Free energy of the four-level solid-on-solid model on the body-centred cubic lattice

The infinite body-centred cubic lattice has a site at each integer (x,y,z). Bonds join sites that differ by (1,0,0), (0,1,0), (0,0,1) or (1,1,1). Each site has a height h = 0 to 3, with steps gᵢⱼ = |hᵢ − hⱼ|, and eᵢ is 1 at either wall (h = 0 or 3) and 0 between them. The Boltzmann weight has a factor (10/11)^gᵢⱼ for each bond and (3/4)^eᵢ for each site. Z sums these weights on a box of N sites with free boundaries. Bound p = lim (ln Z)/N, which is −βf per site.

Bounds are rounded outwards (lower ones down, upper ones up). Gaps and percentages come from the printed numbers.

Give the states 0, 1, 2, 3 independent probabilities (3/20, 7/20, 7/20, 3/20) on every site. By Gibbs–Bogoliubov, p is at least any state's entropy plus its mean log weight, here 1.3040 + (101/25) ln(10/11) + (3/10) ln(3/4), so p ≥ 0.8326.

Order the sites by z, then y, then x, and write the weight as a product of one factor W per site, which depends on that site and on a few earlier ones, its shield. Summing over the last site turns its W into a number R(shield), and so on backwards, so each site multiplies Z by between min R and max R. Moving a positive factor from some sites in one W to their translates in another leaves p unchanged, and can make R more even. Site 0 is the origin, and its shield is the first k of 1, 2, … = (−1,0,0), (0,−1,0), (0,0,−1), (−1,−1,−1), (1,−1,0), (0,1,−1), (1,0,−1). Shield states are listed up to reflecting the heights.

With nothing moved, only the sites that interact with site 0 matter.
W = (10/11)^(g₀₁ + g₀₂ + g₀₃ + g₀₄) · (3/4)^e₀. The 128 sums run from R(0033) = 2×0.4234 + 2×0.5645 ≈ 1.976 to R(1111) = 0.512 + 1 + 0.683 + 0.350 = 2.545.
Hence, rounding outwards, 1.975 ≤ e^p ≤ 2.546, and 0.680 ≤ p ≤ 0.935.

At k = 4, move factors from 1 to 0; 2 to 0; 3 to 0 and 4 to 0.
W = (10/11)^(g₀₁ + g₀₂ + g₀₃ + g₀₄) · (3/4)^e₀ · (15/16)^(4e₀ − e₁ − e₂ − e₃ − e₄). The 128 sums run from R(0123) = 2×0.372 + 2×0.777 = 2.298 to R(0000) = 0.750 + 0.884 + 0.604 + 0.239 = 2.477.
Hence, rounding outwards, 2.298 ≤ e^p ≤ 2.478, and 0.832 ≤ p ≤ 0.908.

Next, arbitrary moved factors are optimized for each side separately, the lower one by a local search. The upper bound is then the Markov entropy decomposition, which replaces the entropy per site by that of a site given its shield. Gaps are relative to Δ = p − 0.7659, the gain over uniformly random states, which is 0.0776 at the midpoint of the best bounds.
k | shield states | p ≥ | p ≤ | gap/Δ | time
4 | 128 | 0.833 | 0.872 | 50% | 0.2 s
5 | 512 | 0.833 | 0.860 | 35% | 0.4 s
6 | 2,048 | 0.834 | 0.858 | 31% | 2 s
7 | 8,192 | 0.835 | 0.852 | 22% | 9 s

Adding (1,0,−1) at k = 7 divides the gap by 1.4, while adding (0,1,−1) at k = 6 removes 11% of it. The Bethe approximation, 0.8418, is not excluded by the bounds. At k = 5, the upper bound is 0.935 with nothing moved, 0.872 with one-site factors and 0.860 with pairs, as with all factors.

The local distribution that attains the k = 7 upper bound has, uncertified, ⟨gᵢⱼ⟩ = 0.931 and ⟨eᵢ⟩ = 0.322, against 1.010 and 0.300 in the product state. With the weight (3/4)^(eᵢ) changed to w^(eᵢ), the bounds on p are these.
w | product state ≥ | k = 5 ≥ | k = 5 ≤
2/5 | 0.683 | 0.684 | 0.702
3/5 | 0.770 | 0.771 | 0.794
2/3 | 0.798 | 0.799 | 0.824
3/4 | 0.832 | 0.833 | 0.860
4/5 | 0.852 | 0.854 | 0.882
5/6 | 0.866 | 0.867 | 0.897
10/11 | 0.896 | 0.897 | 0.929